Temple–Kato bounds from the top down for a quadratic-plus-quartic potential in four dimensions

(a) A particle in four dimensions has H = −∇² + V with V = r⁴/2 − 2r² (ħ²/2m = 1). E₀ < E₁ < … are its levels with angular momentum ℓ = 2. Starting from a crude lower bound on E₂, enclose E₁ and then E₀.
(b) As in (a), with V = 2r⁴ − 2r².

Bounds are rounded outwards (lower ones down, upper ones up). Gaps and percentages come from the rounded numbers as printed.

(a) Writing ψ = r²Yf(r), with Y a spherical harmonic, makes f a radial function in 8 dimensions, with ∇²f = f″ + 7f′/r and weight r⁷.

The harmonic potential V₀ = 9r²/4 has levels eₙ = (3/2)(4n + 8). Since
  V − V₀ + 289/32 = r⁴/2 − 17r²/4 + 289/32 = (1/2)(r² − 17/4)² ≥ 0
min–max gives E₂ ≥ 24 − 289/32 = 479/32 > 74/5.

Write η for a state's mean energy and σ² for its variance. For χ = (r² − 3)φ with φ = r² e^(−r²), (H − 12)χ = (r⁶/2 − 15r⁴/2 + 38r² − 76 + 48/r²)φ. Averaging over the normalized φ², ⟨rⁿ⁺²⟩/⟨rⁿ⟩ = (n + 12)/4, so ⟨1/r⁴⟩ = 1/5, ⟨1/r²⟩ = 2/5, ⟨r²⟩ = 3, ⟨r⁴⟩ = 21/2, ⟨r⁶⟩ = 42, ⟨r⁸⟩ = 189, ⟨r¹⁰⟩ = 945 and ⟨r¹²⟩ = 10395/2. Then
  ‖χ‖² = ⟨r⁴ − 6r² + 9⟩ = 21/2 − 18 + 9 = 3/2
  (χ, (H − 12)χ) = ⟨r⁸/2 − 9r⁶ + 121r⁴/2 − 190r² + 276 − 144/r²⟩ = 189/2 − 378 + 2541/4 − 570 + 276 − 288/5 = 3/20
  ‖(H − 12)χ‖² = ⟨r¹²/4 − 15r¹⁰/2 + 377r⁸/4 − 646r⁶ + 2632r⁴ − 6496r² + 9424 − 7296/r² + 2304/r⁴⟩ = 10395/8 − 14175/2 + 71253/4 − 27132 + 27636 − 19488 + 9424 − 14592/5 + 2304/5 = 301/40
so η₁ = 12 + (3/20)/(3/2) = 121/10 and σ₁² = (301/40)/(3/2) − (1/10)² = 751/150. As (H − E₁)(H − 74/5) ≥ 0, E₁ ≥ 121/10 − (751/150)/(74/5 − 121/10) = 8299/810 > 10.24.

Now E₁ ≥ 51/5 serves in Temple's inequality for the lowest level. For f = φ = e^(−3r²/4), (H − 12)f = (r⁴/2 − 17r²/4)φ. Averaging over the normalized φ², ⟨rⁿ⁺²⟩/⟨rⁿ⟩ = (n + 8)/3, so ⟨r²⟩ = 8/3, ⟨r⁴⟩ = 80/9, ⟨r⁶⟩ = 320/9 and ⟨r⁸⟩ = 4480/27. Then
  (f, (H − 12)f) = ⟨r⁴/2 − 17r²/4⟩ = 40/9 − 34/3 = −62/9
  ‖(H − 12)f‖² = ⟨r⁸/4 − 17r⁶/4 + 289r⁴/16⟩ = 1120/27 − 1360/9 + 1445/9 = 1375/27
so η = 12 − 62/9 = 46/9 and σ² = 1375/27 − (62/9)² = 281/81. Thus E₀ ≥ 46/9 − (281/81)/(51/5 − 46/9) = 3043/687 > 4.42.

Since E₀ ≤ 46/9, also (H − 46/9)(H − E₁) ≥ 0, and χ gives Kato's E₁ ≤ 121/10 + (751/150)/(121/10 − 46/9) = 16123/1258 < 12.82.

So 4.42 ≤ E₀ ≤ 5.12, a gap of 10% of the height above the bottom of the well (6.76). Numerically (uncertified) E₀ ≈ 4.759. On the same scale the lower bound misses it by 5.0%, and the upper by 5.3%. The interval 10.24 ≤ E₁ ≤ 12.82, around the numerical 11.857, is 36% of the numerical spacing.

(b) The harmonic potential V₀ = 9r² has levels eₙ = 3(4n + 8). Since
  V − V₀ + 121/8 = 2r⁴ − 11r² + 121/8 = 2(r² − 11/4)² ≥ 0
min–max gives E₂ ≥ 48 − 121/8 = 263/8.

For χ = (r² − 3/2)φ with φ = e^(−3r²/2), (H − 26)χ = (2r⁶ − 14r⁴ + 53r²/2 − 13)φ. Averaging over the normalized φ², ⟨rⁿ⁺²⟩/⟨rⁿ⟩ = (n + 8)/6, so ⟨r²⟩ = 4/3, ⟨r⁴⟩ = 20/9, ⟨r⁶⟩ = 40/9, ⟨r⁸⟩ = 280/27, ⟨r¹⁰⟩ = 2240/81 and ⟨r¹²⟩ = 2240/27. Then
  ‖χ‖² = ⟨r⁴ − 3r² + 9/4⟩ = 20/9 − 4 + 9/4 = 17/36
  (χ, (H − 26)χ) = ⟨2r⁸ − 17r⁶ + 95r⁴/2 − 211r²/4 + 39/2⟩ = 560/27 − 680/9 + 950/9 − 211/3 + 39/2 = −5/54
  ‖(H − 26)χ‖² = ⟨4r¹² − 56r¹⁰ + 302r⁸ − 794r⁶ + 4265r⁴/4 − 689r² + 169⟩ = 8960/27 − 125440/81 + 84560/27 − 31760/9 + 21325/9 − 2756/3 + 169 = 482/81
so η₁ = 26 + (−5/54)/(17/36) = 1316/51 and σ₁² = (482/81)/(17/36) − (10/51)² = 10892/867. As (H − E₁)(H − 263/8) ≥ 0, E₁ ≥ 1316/51 − (10892/867)/(263/8 − 1316/51) = 207956/8655 > 24.02.

Now E₁ ≥ 24 serves in Temple's inequality for the lowest level. For f = φ = e^(−5r²/4), (H − 20)f = (2r⁴ − 33r²/4)φ. Averaging over the normalized φ², ⟨rⁿ⁺²⟩/⟨rⁿ⟩ = (n + 8)/5, so ⟨r²⟩ = 8/5, ⟨r⁴⟩ = 16/5, ⟨r⁶⟩ = 192/25 and ⟨r⁸⟩ = 2688/125. Then
  (f, (H − 20)f) = ⟨2r⁴ − 33r²/4⟩ = 32/5 − 66/5 = −34/5
  ‖(H − 20)f‖² = ⟨4r⁸ − 33r⁶ + 1089r⁴/16⟩ = 10752/125 − 6336/25 + 1089/5 = 6297/125
so η = 20 − 34/5 = 66/5 and σ² = 6297/125 − (34/5)² = 517/125. Thus E₀ ≥ 66/5 − (517/125)/(24 − 66/5) = 17303/1350 > 12.81.

Since E₀ ≤ 66/5, also (H − 66/5)(H − E₁) ≥ 0, and χ gives Kato's E₁ ≤ 1316/51 + (10892/867)/(1316/51 − 66/5) = 129206/4821 < 26.81.

So 12.81 ≤ E₀ ≤ 13.20, a gap of 2.9% of the height above the bottom of the well (13.5). Numerically (uncertified) E₀ ≈ 13.038. On the same scale the lower bound misses it by 1.7%, and the upper by 1.2%. The interval 24.02 ≤ E₁ ≤ 26.81, around the numerical 25.181, is 23% of the numerical spacing.